Six quantum particles joined as a network of 11 bonds: bounds from springs

Six distinguishable particles of mass 1, except that numbers 1, 3, 4 and 5 have mass 4, move in the three-dimensional continuum at zero total momentum. They are bonded along 12, 13, 16, 23, 24, 25, 26, 36, 45, 46, 56, and H = Σpᵢ²/2mᵢ + Σ_bonds v(r), with ħ = 1. Bound the ground-state energy E for v = −1/√r and v = r^(3/2).

Bounds are rounded outwards (lower ones down, upper ones up), and the constants in their formulas in the safe direction; error margins can move even an exact value by one in its last digit. Percentages come from the printed numbers.

If the kinetic energy is at least Σap², with each p conjugate to its bond, then E is at least the sum of the lowest levels e(a) of ap² + v. The naive split divides each particle's 1/2m equally among its bonds. Any springs kr²/2 on the bonds give a split that wastes nothing: if their ground state has ⟨r²⟩ = (3/2)D on a bond, then a = kD²/2 and p = Σₗ⟨rₗ·r⟩pₗ/⟨r²⟩ (optimized Hall–Post). In the tables D, a and e are rounded down in turn, and sums count each bond of a row. For k = 1 the normal modes' z = ω² solve (2z − 1)(z − 1)²(2z − 9)(z − 6) = 0, and are 0.500, 1, 1, 4.50, 6, so Σω = ΣD ≈ 7.278.
bonds | naive a | D | a
12, 16, 23, 24, 25, 36, 46, 56 | 1/24 + 1/10 = 17/120 | 0.682677 | 0.233023
13, 45 | 1/24 + 1/24 = 1/12 | 0.499999 | 0.124999
26 | 1/10 + 1/10 = 1/5 | 0.816496 | 0.333332

For v = −1/√r, scaling gives e(a) ≥ −0.438042/a^(1/3). The best springs obey k ∝ 1/D^(5/4), solved by iteration (0.04 s) and rounded.
bond | naive e | e at k = 1 | tuned k | D | a | e
12 (×8) | −0.8403 | −0.7119 | 0.56 | 0.89889 | 0.22624 | −0.7189
13 (×2) | −1.0029 | −0.8761 | 1 | 0.56613 | 0.16025 | −0.8065
26 | −0.7491 | −0.6318 | 0.42 | 1.13960 | 0.27272 | −0.6755
Summing over bonds gives E ≥ −9.4773 (naive), −8.0792 (k = 1) and −8.0397 (tuned k). Parabolas α + 0.272 kr²/2 that touch v lie above it, so envelope theory gives Σα + (3/2)Σω ≤ −11.0280 + 8.4570 × √0.272, and E ≤ −6.6173. A Gaussian with variances sD has ⟨H⟩ ≤ 2.1143/s − 9.8815/s^(1/4), so E ≤ −7.8057 at s = 0.813. Write it as exp(−ρ²/4s). Any function of this hyperradius ρ sees at most −0.56382∇² − 19.032/√ρ in 15 dimensions, the operator that reproduces those terms, so E ≤ −7.8568. A sum of 50 Gaussians reaches −7.9219 (13 s).
Thus −8.0397 ≤ E ≤ −7.9219. Relative to the best upper bound, the three splits fall short by 20%, 2.0% and 1.5%, and the envelope misses by 16%. Tuning the springs closes 25% of the gap left at k = 1.

For v = r^(3/2), scaling gives e(a) ≥ 2.70809 a^(3/7). The best springs obey k ∝ 1/D^(1/4), solved by iteration (0.05 s) and rounded.
bond | naive e | e at k = 1 | tuned k | D | a | e
12 (×8) | 1.171 | 1.45060 | 0.92 | 0.710555 | 0.232248 | 1.44853
13 (×2) | 0.933 | 1.11076 | 1 | 0.510310 | 0.130208 | 1.13037
26 | 1.358 | 1.69114 | 0.88 | 0.857492 | 0.323528 | 1.66964
Summing over bonds gives E ≥ 12.592 (naive), 15.51746 (k = 1) and 15.51862 (tuned k). Parabolas α + 1.72 kr²/2 that touch v lie above it, so envelope theory gives Σα + (3/2)Σω ≤ 2.279 + 10.508 × √1.72, and E ≤ 16.061. A Gaussian with variances sD has ⟨H⟩ ≤ 2.62684/s + 17.8245 s^(3/4), so E ≤ 15.5313 at s = 0.395. Functions of its hyperradius see at most −0.700491∇² + 2.36764 ρ^(3/2) in 15 dimensions, so E ≤ 15.5280. A sum of 50 Gaussians reaches 15.5246 (17 s).
Thus 15.51862 ≤ E ≤ 15.5246. Relative to the best upper bound, the three splits fall short by 19%, 0.046% and 0.039%, and the envelope misses by 3.5%. Tuning the springs closes 16% of the gap left at k = 1.